Grand potential of free fermions on the hexagonal diamond lattice at T = 1/2

The infinite hexagonal diamond lattice has sites A, B, C and D in each cell (r₁,r₂,r₃). The bonds are A–B, A–B(−1,0,0), A–B(0,−1,0), A–D(0,0,−1), B–C, C–D, C–D(1,0,0), C–D(0,1,0) and their translates, where a bare letter means cell 0. Spinless fermions hop with the one-particle matrix h, whose elements are −1 on every bond, with site energies 2 on A and 0 on B, C, D measured from the chemical potential. With Boltzmann's constant 1, bound W = 1/4 − T ln 2 − Ω, where Ω is the grand potential per site.

Bounds are rounded outwards (lower ones down, upper ones up), and the gaps between them come from the printed numbers.

Over h's eigenvalues ε, Ω = ⟨ε⟩/2 − T⟨ln 2cosh(ε/2T)⟩. So W is the mean of g(x) = (1/2) ln cosh(√x) over the spectrum of x = h². As a sum of T ln(1 + x/ν²) over Matsubara frequencies ν, g has derivatives of alternating sign. The absolute entries of h map the site weights (4, 3, 2, 2) to (19, 14, 9, 10), at most 5 times as much, so x ≤ 25.

Summing the squares in a row of hᵏ gives the diagonal of h²ᵏ.
At A, h²: 2² + 4×1² = 8; h⁴: 8² + 4×2² + 12×1² = 92; h⁶: 24² + 4×11² + 6×4² + 3² + 15×2² + 15×1² = 1240; h⁸: 92² + 3×34² + 30² + 6×24² + 6×16² + 3×8² + 7×6² + 12×4² + 2×3² + 27×2² + 18×1² = 18604.
At B, h²: 4×1² = 4; h⁴: 4² + 3×2² + 12×1² = 40; h⁶: 3×11² + 7² + 6² + 3² + 18×2² + 15×1² = 544; h⁸: 40² + 3×34² + 9×16² + 3×12² + 3×8² + 2×6² + 12×4² + 2×3² + 33×2² + 18×1² = 8428.
At C, h²: 4×1² = 4; h⁴: 4² + 12×1² = 28; h⁶: 4×7² + 3² + 15×2² + 15×1² = 280; h⁸: 28² + 6×16² + 6×12² + 2×6² + 6×4² + 2×3² + 36×2² + 18×1² = 3532.
At D, h²: 4×1² = 4; h⁴: 4² + 2² + 12×1² = 32; h⁶: 11² + 3×7² + 3² + 13×2² + 15×1² = 344; h⁸: 32² + 30² + 3×16² + 9×12² + 7×6² + 6×4² + 2×3² + 30×2² + 18×1² = 4492.

For k = 0, 1, …, the moments mₖ = ⟨xᵏ⟩ begin 1, 5, 48, 602, 8764, 140240, 2389944, 42531536. The means of (25 − x)xᵏ begin 20, 77, 598, 6286, 78860, 1116056.

A Gauss, Radau or Lobatto rule replaces the spectrum by a few weighted nodes with the same moments up to order K, fixing none, one or both ends of x's range as nodes. The others are the roots of a polynomial that is orthogonal under the weight which vanishes at those ends. The rule integrates a Hermite interpolant of g, whose remainder has one sign, so rules with a node at 0 give lower bounds and the others upper bounds.
K = 1: Lobatto gives (4/5) g(0) + (1/5) g(25), so W ≥ 0.430.
   Gauss gives g(5), so W ≤ 0.778.
K = 2: Radau gives (23/48) g(0) + (25/48) g(48/5), so W ≥ 0.626.
   Radau gives (400/423) g(77/20) + (23/423) g(25) ≈ 0.6092 + 0.1171, so W ≤ 0.727.
K = 3: Lobatto gives 0.4034 g(0) + 0.5753 g(598/77) + 0.02128 g(25) ≈ 0 + 0.603 + 0.046, so W ≥ 0.649.
   Gauss, from the roots of 23x² − 362x + 706, gives 0.7567 g(2.281) + 0.24327 g(13.458) ≈ 0.3272 + 0.3620, so W ≤ 0.690.
K = 4: Radau, from the roots of 353x² − 7462x + 29134, gives 0.3010 g(0) + 0.570605 g(5.16758) + 0.128441 g(15.9712) ≈ 0 + 0.45381 + 0.21216, so W ≥ 0.665.
   Radau, from the roots of 6031x² − 79674x + 126418, gives 0.6818 g(1.844) + 0.30902 g(11.367) + 0.009210 g(25) ≈ 0.2485 + 0.4140 + 0.0198, so W ≤ 0.683.
K = 5: Lobatto, from the roots of 63209x² − 1156596x + 3822242, gives 0.2636 g(0) + 0.55368 g(4.3288) + 0.17818 g(13.969) + 0.004569 g(25) ≈ 0 + 0.38838 + 0.27127 + 0.00984, so W ≥ 0.6694.
   Gauss, from the roots of 4384x³ − 119491x² + 783922x − 823210, gives 0.55959 g(1.2928) + 0.36952 g(8.1573) + 0.070891 g(17.806) ≈ 0.15159 + 0.40024 + 0.12501, so W ≤ 0.6769.
K = 6: Radau, from the roots of 411605x³ − 13127432x² + 113947688x − 234816236, gives 0.2019 g(0) + 0.491655 g(3.00015) + 0.2579611 g(10.13967) + 0.0484883 g(18.7535) ≈ 0 + 0.262978 + 0.321529 + 0.088189, so W ≥ 0.6726.
   Radau, from the roots of 4197655x³ − 103542137x² + 607002508x − 560372726, gives 0.51805 g(1.1316) + 0.38181 g(7.2397) + 0.098100 g(16.295) + 0.0020405 g(25) ≈ 0.1252 + 0.3822 + 0.1640 + 0.0044, so W ≤ 0.6758.

Gaps are relative to the last row's midpoint, W ≈ 0.674, and some odd K are skipped.
K | W ≥ | W ≤ | gap/W
6 | 0.6726 | 0.6758 | 0.47%
7 | 0.6733 | 0.6748 | 0.22%
8 | 0.67386 | 0.67454 | 0.10%
10 | 0.67408 | 0.67424 | 0.024%
12 | 0.674135 | 0.674171 | 0.0053%
14 | 0.6741474 | 0.6741557 | 0.0012%
These rules and 14 exact moments took 0.5 s. The high-temperature series begins 5/4 − 2 + 301/45 − 5321/180 ≈ −23.62, with growing terms. Over a range of T, K = 8 gives:
T | W ≥ | W ≤
2 | 0.286410 | 0.286411
1 | 0.479511 | 0.479517
1/2 | 0.67386 | 0.67454
1/4 | 0.8091 | 0.8163
1/8 | 0.882 | 0.900

Now reverse the hopping's sign on the C–D(1,0,0) bonds.
At A, h²: 2² + 4×1² = 8; h⁴: 8² + 4×2² + 12×1² = 92; h⁶: 24² + 4×11² + 6×4² + 11×2² + 16×1² = 1216.
At B, h²: 4×1² = 4; h⁴: 4² + 3×2² + 12×1² = 40; h⁶: 3×11² + 7² + 6² + 14×2² + 16×1² = 520.
At C, h²: 4×1² = 4; h⁴: 4² + 12×1² = 28; h⁶: 4×7² + 11×2² + 16×1² = 256.
At D, h²: 4×1² = 4; h⁴: 4² + 2² + 12×1² = 32; h⁶: 11² + 3×7² + 9×2² + 16×1² = 320.
The moments become 1, 5, 48, 578, 7868, 115840, …, first differing at m₃. With the same K for both models, it takes K = 6 to prove that this raises Ω, by W ≤ 0.6700 against the old bound, W ≥ 0.6726.